A particle in a polyiamond of 34 triangles

▲A ▼B ▲C ·· ▲D ▼E ▲F ·· ·· ··
·· ▲G ▼H ▲I ▼J ▲K ▼L ▲M ▼N ··
▲O ▼P ▲Q ▼R ▲S ▼T ▲U ▼V ▲W ▼X
·· ▲Y ▼Z ▲a ▼b ▲c ▼d ▲e ▼f ··
·· ·· ·· ·· ·· ·· ·· ▼g ▲h ··

These equilateral triangles of side 1 are joined along their common edges. Bound the lowest eigenvalue λ₁ of the continuum −∇² with hard walls. Which corners limit the accuracy?

Bounds are rounded outwards (lower ones down, upper ones up), and the tabulated levels μ are rounded down. Gaps come from the printed bounds.

The area is 17√3/2, so Faber–Krahn gives λ₁ ≥ 1.234. Along the three lattice directions, chord lengths ℓ are at most (5, 5, 4) in T; (5, 4, 4) in J, K, R and S; (4, 4, 4) in I, L and b. Each chord costs at least π²/ℓ², |∇ψ|² is 2/3 of the three squared derivatives' sum, and no triangle, listed or not, has a smaller Σ1/ℓ² than the first, so λ₁ ≥ (2π²/3)(1/25 + 1/25 + 1/16) ≥ 0.9376.

Crouzeix–Raviart functions are linear on each triangle and match only at edge midpoints. Their lowest level μ obeys μu = 16u − 4s, where s sums u over the other edges of an edge's two triangles. By Collatz–Wielandt, the largest s/u for any positive u on the 40 inner edges bounds μ from below:

edge | u | s | s/u ≤
AB | 3 | 9 | 3.000
BC | 9 | 3 + 28 = 31 | 3.445
CH | 28 | 9 + 32 + 60 = 101 | 3.608
DE | 18 | 48 + 17 = 65 | 3.612
DJ | 48 | 18 + 75 + 81 = 174 | 3.625
EF | 17 | 18 + 42 = 60 | 3.530
FL | 42 | 17 + 76 + 58 = 151 | 3.596
GH | 32 | 28 + 28 + 60 = 116 | 3.625
GP | 28 | 32 + 21 + 47 = 100 | 3.572
HI | 60 | 28 + 32 + 75 + 83 = 218 | 3.634
IJ | 75 | 48 + 60 + 83 + 81 = 272 | 3.627
IR | 83 | 60 + 75 + 74 + 91 = 300 | 3.615
JK | 81 | 48 + 75 + 76 + 96 = 295 | 3.642
KL | 76 | 42 + 81 + 96 + 58 = 277 | 3.645
KT | 96 | 81 + 76 + 98 + 94 = 349 | 3.636
LM | 58 | 42 + 76 + 33 + 60 = 211 | 3.638
MN | 33 | 58 + 60 = 118 | 3.576
MV | 60 | 58 + 33 + 76 + 51 = 218 | 3.634
OP | 21 | 28 + 47 = 75 | 3.572
PQ | 47 | 28 + 21 + 74 + 48 = 171 | 3.639
QR | 74 | 83 + 47 + 48 + 91 = 269 | 3.636
QZ | 48 | 47 + 74 + 22 + 31 = 174 | 3.625
RS | 91 | 83 + 74 + 98 + 76 = 331 | 3.638
ST | 98 | 96 + 91 + 76 + 94 = 357 | 3.643
Sb | 76 | 91 + 98 + 42 + 45 = 276 | 3.632
TU | 94 | 96 + 98 + 76 + 72 = 342 | 3.639
UV | 76 | 60 + 94 + 72 + 51 = 277 | 3.645
Ud | 72 | 94 + 76 + 45 + 46 = 261 | 3.625
VW | 51 | 60 + 76 + 22 + 28 = 186 | 3.648
WX | 22 | 51 + 28 = 79 | 3.591
Wf | 28 | 51 + 22 + 27 = 100 | 3.572
YZ | 22 | 48 + 31 = 79 | 3.591
Za | 31 | 48 + 22 + 42 = 112 | 3.613
ab | 42 | 76 + 31 + 45 = 152 | 3.620
bc | 45 | 76 + 42 + 45 = 163 | 3.623
cd | 45 | 72 + 45 + 46 = 163 | 3.623
de | 46 | 72 + 45 + 27 + 22 = 166 | 3.609
ef | 27 | 28 + 46 + 22 = 96 | 3.556
eg | 22 | 46 + 27 + 7 = 80 | 3.637
gh | 7 | 22 | 3.143

So μ ≥ 16 − 4×62/17 = 24/17, from VW. Liu's bound 1/λ₁ ≤ 1/μ + (0.1893h)² allows for what such functions miss on triangles of side h. With h = 1 it gives λ₁ ≥ 1.343. From above, take a continuous piecewise linear ψ with these values on the lattice with h = 1/2, where dots lie on the wall:

     ·   ·   ·       ·   ·   ·
   ·   0   0   ·   ·   4   4   ·
 ·   ·   ·   3   ·   8  10   7   ·   ·   ·
       ·   5   8  12  15  15  10   4   ·
     ·   4  10  15  19  19  16  10   ·   ·   ·
   ·   2   7  13  18  20  19  14   8   2   ·
 ·   ·   ·   8  13  16  16  14  10   4   ·
       ·   3   6   8   9   9   7   4   ·
     ·   ·   ·   ·   ·   ·   ·   2   ·
                               ·   0   ·
                                 ·   ·   ·

With Σψ² = 5440 and Σψψ′ = 14510 over neighbouring pairs, λ₁ ≤ 32(16320 − 14510)/(16320 + 14510) ≤ 1.879. On finer meshes, the same two methods give:

h | edges | μ | lower | upper | gap/upper | time
1/2 | 182 | 1.6277 | 1.604 | 1.867 | 14% | 10 ms
1/4 | 772 | 1.6874 | 1.681 | 1.777 | 5.4% | 20 ms
1/8 | 3176 | 1.711 | 1.709 | 1.747 | 2.2% | 50 ms
1/16 | 12880 | 1.7208 | 1.720 | 1.736 | 0.92% | 0.6 s (also bounding λ₂ to λ₅)

The finest mesh also proves λ₂ ≥ ρ = 3.57. For a normalized trial state u of energy Λ < ρ and a field σ with div σ = −Λu, let η² = ∫|σ − ∇u|². Lehmann–Goerisch gives 1/λ₁ ≤ 1/Λ + ρη²/(Λ²(ρ − Λ)).

degree | triangles | η² | lower | upper Λ | gap/upper | time
2 | 136 | 0.027 | 1.695 | 1.747 | 3.0% | 10 ms
4 | 136 | 0.0069 | 1.718 | 1.732 | 0.81% | 20 ms
2 | 284, graded | 0.0037 | 1.7238 | 1.7310 | 0.42% | 20 ms
4 | 432, graded | 3.24×10⁻⁵ | 1.727688 | 1.7277512 | 0.0037% | 50 ms

At a corner of angle θ, ψ grows as r to the power 180°/θ. With degree 4 and no grading, the small triangles that touch singular corners hold these shares of η²:

corner shared by | angle | exponent | share
CDHIJ | 300° | 3/5 | 43.7%
MNVWX | 300° | 3/5 | 25.6%
OPQYZ | 300° | 3/5 | 18.9%
FLMN | 240° | 3/4 | 4.5%
cdeg | 240° | 3/4 | 3.4%
ABCGH | 300° | 3/5 | 2.8%
efgh | 240° | 3/4 | 0.6%
the other five together | – | – | 0.1%

The rest of the mesh holds 0.4%.